The equation of state of the t–J model on the chain of edge-sharing hexagons

Spin-½ electrons move on an infinite one-dimensional lattice with sites A, B, C and D in each cell, and the operators c are projected so that no site is doubly occupied. Each cell's bonds, with the far end's cell offset in brackets, are of two types:
  α (legs): A–B, C–D, B–A(1), D–C(1)
  β (rungs): A–C
Coordination numbers are 3 for A and C, and 2 for B and D.

  H = Σ_bonds [−t T_ij + J(S_i·S_j − (1/4) n_i n_j)],

with T_ij = Σ_σ (c†_iσ c_jσ + h.c.), n_i = n_i↑ + n_i↓ and S_i the spin at i. Here t = 1 and J = 1.5. Let e(n) be the ground-state energy per site at n electrons per site. What do bounds on it prove about the chemical potential, the charge gap at n = 3/4 and phase separation?

Bounds are rounded outwards (lower ones down, upper ones up), the lines' intercepts down and trial values Φ up. Percentages come from the printed numbers.

Lower bounds come from Anderson's argument. In a symmetry-averaged state equivalent terms have equal means, so one cell of H − μ Σ n_i has the same mean as any cluster operator h with the same total coefficient for each type of term. That mean is at least the lowest level of h over all particle numbers. The equivalent sites are A ~ C and B ~ D. The coefficients are optimized on the sites A0 B0 A1 B1 C1, and then on A0 B0 C0 D0 A1 B1 C1 D1 A2 C2, there with T_ij and S_i·S_j allowed on further pairs, in 3 s a point. Sites are named by position, so B1 is site B of cell 1. Upper bounds are from matrix-product states of bond dimension up to 56. The gap between the two is given relative to the energy that the upper bound gains over uncorrelated sites, filled at random.

At n = 3/4, with sites numbered from 1 as listed, the coefficients on five sites, at μ = −0.4, round to
  h = −0.63 T_12 − 2.13 T_23 − 1.24 T_34 − T_35 + 1.16 S_1·S_2 + 2.93 S_2·S_3 + 1.91 S_3·S_4 + 1.5 S_3·S_5 − 0.3 n_1 n_2 − 1.03 n_2 n_3 − 0.17 n_3 n_4 − 0.375 n_3 n_5 + 0.33 n_1 + 0.38 n_3 + 0.09 n_5 + 0.96 n_2 − 0.16 n_4.
With 0, 1, 2, … electrons the lowest levels are about 0.00, −2.26, −3.63, −3.696, −3.703, −3.53. The proved minimum gives e ≥ [−3.7027 − 0.4 × 3]/4 ≥ −1.226. A separate certificate, not shown, has less rounded coefficients, and its own minimum over all particle numbers gives −1.225.

The table's other lower bounds, including all those on 10 sites, come from separate certificates that are not shown. Unless stated otherwise, what follows uses the better lower bound in each row. Each certificate holds at every density, as a line of slope μ below e(n).
n | lower bound, 5 sites | lower bound, 10 sites | upper bound | uncorrelated sites | gap | the better bound's line
1/8 | −0.321 | −0.317 | −0.308 | −0.007 | 3.0% | −0.014 − 2.428n
1/4 | −0.623 | −0.589 | −0.569 | −0.029 | 3.7% | −0.138 − 1.807n
3/8 | −0.900 | −0.792 | −0.760 | −0.066 | 4.6% | −0.25 − 1.447n
1/2 | −1.060 | −0.958 | −0.921 | −0.117 | 4.6% | −0.307 − 1.302n
5/8 | −1.161 | −1.094 | −1.034 | −0.183 | 7.1% | −0.647 − 0.716n
3/4 | −1.225 | −1.170 | −1.118 | −0.264 | 6.1% | −0.772 − 0.531n
7/8 | −1.256 | −1.212 | −1.170 | −0.359 | 5.2% | −0.998 − 0.245n
Exactly, e(0) = 0.

Since e is convex, its slopes on either side of n lie between those of any chords to a lower and a higher density. The best chords give:
  n = 1/8: μ ≥ (−0.317 − 0)/0.125 ≥ −2.54 and μ ≤ (−0.569 + 0.317)/0.125 ≤ −2.01
  n = 1/4: μ ≥ (−0.589 + 0.308)/0.125 ≥ −2.25 and μ ≤ (−0.760 + 0.589)/0.125 ≤ −1.36
  n = 3/8: μ ≥ (−0.792 + 0.569)/0.125 ≥ −1.79 and μ ≤ (−0.921 + 0.792)/0.125 ≤ −1.03
  n = 1/2: μ ≥ (−0.958 + 0.569)/0.25 ≥ −1.56 and μ ≤ (−1.118 + 0.958)/0.25 ≤ −0.64
  n = 5/8: μ ≥ (−1.094 + 0.760)/0.25 ≥ −1.34 and μ ≤ (−1.170 + 1.094)/0.25 ≤ −0.30
  n = 3/4: μ ≥ (−1.170 + 0.921)/0.25 ≥ −1.00 and μ ≤ (−1.170 + 1.170)/0.125 ≤ 0.00
  n = 7/8: μ ≥ (−1.212 + 1.034)/0.25 ≥ −0.72
The charge gap at n = 3/4, the jump of the slope, is at most 0.00 + 1.00 = 1. Chords cannot show that it is positive.

If two densities coexist, e is linear between them. That rules out these pairs, and any that enclose them:
  0 and 1/4: mixed with weights 1/2 and 1/2, they have energy at least −0.295, but e(1/8) ≤ −0.308;
  1/8 and 3/8: mixed with weights 1/2 and 1/2, they have energy at least −0.555, but e(1/4) ≤ −0.569;
  1/4 and 5/8: mixed with weights 2/3 and 1/3, they have energy at least −0.758, but e(3/8) ≤ −0.760;
  3/8 and 3/4: mixed with weights 2/3 and 1/3, they have energy at least −0.918, but e(1/2) ≤ −0.921.

At a given μ the density minimizes e − μn. A line a + sn and a trial value Φ of e − μn then require a + (s − μ)n ≤ Φ.
  At μ = −2 the state with n = 1/4 reaches −0.069, so n ≥ (−0.069 + 0.014)/(−2.428 + 2) ≥ 0.12 and n ≤ (−0.069 + 0.250)/(−1.447 + 2) ≤ 0.33.
  At μ = −1.6 the state with n = 1/4 reaches −0.169, so n ≥ (−0.169 + 0.014)/(−2.428 + 1.6) ≥ 0.18 and n ≤ (−0.169 + 0.307)/(−1.302 + 1.6) ≤ 0.47.
  At μ = −1.1 the state with n = 1/2 reaches −0.371, so n ≥ (−0.371 + 0.250)/(−1.447 + 1.1) ≥ 0.34 and n ≤ (−0.371 + 0.772)/(−0.531 + 1.1) ≤ 0.71.
  At μ = −0.7 the state with n = 5/8 reaches −0.596, so n ≥ (−0.596 + 0.307)/(−1.302 + 0.7) ≥ 0.48 and n ≤ (−0.596 + 0.998)/(−0.245 + 0.7) ≤ 0.89.